Effective mass along ∇x from the ground state's density, in a face-centred cubic lattice with space group Fm3̄c

In the infinite continuum, H = −∇² + (∇²√ρ)/√ρ has ground state √ρ, where

ρ = 1 − 0.15 C₁ − 0.2 C₂
C₁ = cos 2x + cos 2y + cos 2z
C₂ = cos 5x cos 3y cos z − cos 5x cos y cos 3z + cyclic

For small k along ∇x the lowest band is φ|k|². Bound φ = m/m*, which is also a mean-field condensate's superfluid fraction at this density. “+ cyclic” adds the two images, under x → y → z → x, of all the terms before it in its sum.

Bounds are rounded outwards (lower ones down, upper ones up). Percentages come from the printed numbers.

For periodic u, the state √ρ exp(iκ(x + u)) has energy κ²J, where J = ⟨ρ|∇(x + u)|²⟩ is a mean over the cell. The best u is exact to order κ², so φ = min J. Subdividing the cell proves 0.3 ≤ ρ ≤ 1.52, so φ ≥ 0.3. By Cauchy–Schwarz, any conserved current also gives a lower bound. A uniform one gives φ ≥ 1/⟨1/ρ⟩ ≥ 0.90, and straight streamlines (Leggett) the mean of each line's harmonic mean, φ ≥ 0.93. At fixed x, ρ averages to 1 − 0.15 cos 2x, so the best u(x) gives the harmonic mean of that, φ ≤ 0.989.

Any u has a residual r = ∇·ρ∇(x + u), and correcting it would lower J by exactly ⟨r (−∇·ρ∇)⁻¹ r⟩. Replacing ρ there by its extremes puts the minimum between J − R/0.3 and J − R/1.52, where R = ⟨r (−∇²)⁻¹ r⟩. These eleven waves are needed, with −∇²f = tf:

wave | t | mean square
f₁ = sin 2x | 4 | 1/2
f₂ = sin 5x cos 3y cos z − sin 5x cos y cos 3z | 35 | 1/4
f₃ = sin 3x cos 5y cos z − sin 3x cos y cos 5z | 35 | 1/4
f₄ = sin x cos 5y cos 3z − sin x cos 3y cos 5z | 35 | 1/4
f₅ = sin 2x cos 2y + sin 2x cos 2z | 8 | 1/2
f₆ = sin 4x | 16 | 1/2
f₇ = sin 3x cos 3y cos z − sin 3x cos y cos 3z | 19 | 1/4
f₈ = sin x cos 5y cos z − sin x cos y cos 5z | 27 | 1/4
f₉ = sin 3x cos 5y cos 3z − sin 3x cos 3y cos 5z | 43 | 1/4
f₁₀ = sin 5x cos 5y cos z − sin 5x cos y cos 5z | 51 | 1/4
f₁₁ = sin 7x cos 3y cos z − sin 7x cos y cos 3z | 59 | 1/4

∇x·∇C₁ = −2 f₁ and ∇x·∇C₂ = −5 f₂ + 3 f₃ − f₄. So u = 0 has r = 0.3 f₁ + f₂ − 0.6 f₃ + 0.2 f₄ and R = 0.3²×(1/2)/4 + 1²×(1/4)/35 + 0.6²×(1/4)/35 + 0.2²×(1/4)/35 ≈ 0.02125, giving 0.929 ≤ φ ≤ 0.987, which gains nothing from below. Next vary u in f₁.

−∇·(C₁∇f₁) = 4 f₅ + 4 f₆
−∇·(C₂∇f₁) = f₄ + 3 f₇ − f₈ + 3 f₉ − 5 f₁₀ + 7 f₁₁

With coefficient c₁, J = 1 − 0.3 c₁ + 2 c₁². Near its minimum, u = 0.075 f₁ has J ≈ 0.9888 and
r = f₂ − 0.6 f₃ + 0.215 f₄ + 0.045 f₅ + 0.045 f₆ + 0.045 f₇ − 0.015 f₈ + 0.045 f₉ − 0.075 f₁₀ + 0.105 f₁₁.
Then R ≈ 0.01035 (its largest parts being 69% from f₂, 25% from f₃ and 3.2% from f₄), so 0.954 ≤ φ ≤ 0.982. The best u has the symmetry of ∇x·∇ρ, and all such waves up to a cutoff give:

symmetrized waves in u | J ≤ | φ ≥ | φ ≤ | width/(1 − φ) | time
15 with t ≤ 35 | 0.9778 | 0.9758 | 0.9774 | 7.0% | 1 ms
35 with t ≤ 59 | 0.97743 | 0.97635 | 0.97722 | 3.8% | 1 ms
80 with t ≤ 107 | 0.97725 | 0.97665 | 0.97713 | 2.1% | 4 ms
176 with t ≤ 184 | 0.977043 | 0.976996 | 0.977034 | 0.17% | 3 ms
389 with t ≤ 320 | 0.9770254 | 0.9770215 | 0.9770246 | 0.013% | 20 ms

So 1.0235156 ≤ m*/m ≤ 1.0235190. Second order in ρ − 1 gives 1 − 0.02125, which is provably too high, by about 7.5% of 1 − φ.

Changing the modulation gives:

ρ | second order | certified φ
1 − 0.075 C₁ − 0.1 C₂ | 0.9947 | [0.9945, 0.9946]
1 + 0.075 C₁ + 0.1 C₂ | 0.9947 | [0.9947, 0.9948]
1 − 0.2 C₂ | 0.9900 | [0.9896, 0.9897]
1 − 0.15 C₁ | 0.9888 | [0.9885, 0.9886]